Ten spin-polarized electrons on Haldane's sphere at 2l = 22 with V₁ repulsion

N = 10 spin-polarized electrons share the 23 orbitals of one Landau level on a sphere, a finite shell with l = 11. That is one flux quantum above the value 2l = 2 N + 1 of the anti-Pfaffian ν = 1/2 state. With n_m the number of pairs of angular momentum 2l − m (m odd), and Haldane's pseudopotentials V_m as coefficients,
H = n₁.
Bound the ground-state energy E.

Bounds are rounded outwards (lower ones down, upper ones up). Gaps come from the printed numbers.

The 11 numbers n_m ≥ 0 sum to 45. Spread evenly over the pair states they give 7.65, the mean energy of all 1,144,066 states. The occupations 10000111110000000111100 of the L_z orbitals give E ≤ 4.20. An unrestricted determinant (0.2 s) gives E ≤ 3.56. The best vector in 27,718 occupation states (2 s) gives E ≤ 2.06. Gaps to the best upper bound are given as shares of the 5.59 gained below that mean.

Minimizing ⟨H⟩ over mean n_m, under conditions that every state obeys, bounds E from below. The rank-k density multipole has the square G_k = 10 + 2 Σ R_k(m) n_m ≥ 0, where the 6j symbol in R_k(m) = 23(−1)^m{11 11 22−m; 11 11 k} makes it a polynomial in x = (22 − m)(23 − m)/264 − 1: R₁ = x, R₂ = (264 x² + x − 88)/175.
The G_k with k ≤ 12 leave the bound at the trivial 0. So does the full linear program, which leaves a gap of 37%.

For cubic O, O†O + OO† has no three-body part, so it constrains the n_m too. Its positivity for O = a†a†a† (T1: 29 blocks up to 4×4, 70 ms) leaves the bound as it is. Adding O = a†a†a (T2: 33 blocks up to 11×11, 0.1 s) gives 1.35 (gap 13%). In all, 1.35 ≤ E ≤ 2.06, with the lower bound from the run with T2, whose own certificate isn't printed.

The mean n_m for m ≤ 19 at each optimum, and the structure factor from all the unrounded n_m (uncertified):
m | x | spread evenly | linear program | + T1, T2 | best trial
1 | 0.75 | 7.65 | 0 | 1.36 | 2.06
3 | 0.44 | 6.94 | 16.63 | 13.44 | 12.00
5 | 0.16 | 6.23 | 2.77 | 6.03 | 6.33
7 | −0.09 | 5.51 | 4.40 | 2.99 | 4.07
9 | −0.31 | 4.80 | 6.40 | 4.90 | 4.95
11 | −0.50 | 4.09 | 6.53 | 5.99 | 5.19
13 | −0.66 | 3.38 | 0 | 4.19 | 3.99
15 | −0.79 | 2.67 | 4.81 | 2.53 | 2.66
17 | −0.89 | 1.96 | 0 | 1.57 | 1.81
19 | −0.95 | 1.25 | 3.46 | 1.29 | 1.29
G_k/10 for k = 1, …, 12, linear program: 0, 0, 0, 0.59, 1.14, 2.25, 1.90, 0.53, 0.21, 0, 0, 0.11.
+ T1, T2: 0.00, 0.09, 0.22, 0.40, 1.39, 1.97, 1.08, 0.71, 0.48, 0.30, 0.21, 0.30.
Best trial: 0.02, 0.11, 0.27, 0.56, 1.30, 1.64, 1.06, 0.73, 0.50, 0.37, 0.31, 0.36.

With the same H and other fluxes:
2l | E ≥ | E ≤
20 | 2.56 | 3.17
21 | 1.94 | 2.30
22 | 1.35 | 2.06
23 | 0.80 | 1.71
The cusp E(21) + E(23) − 2E(22) lies between −1.38 and 1.31, which leaves its sign open.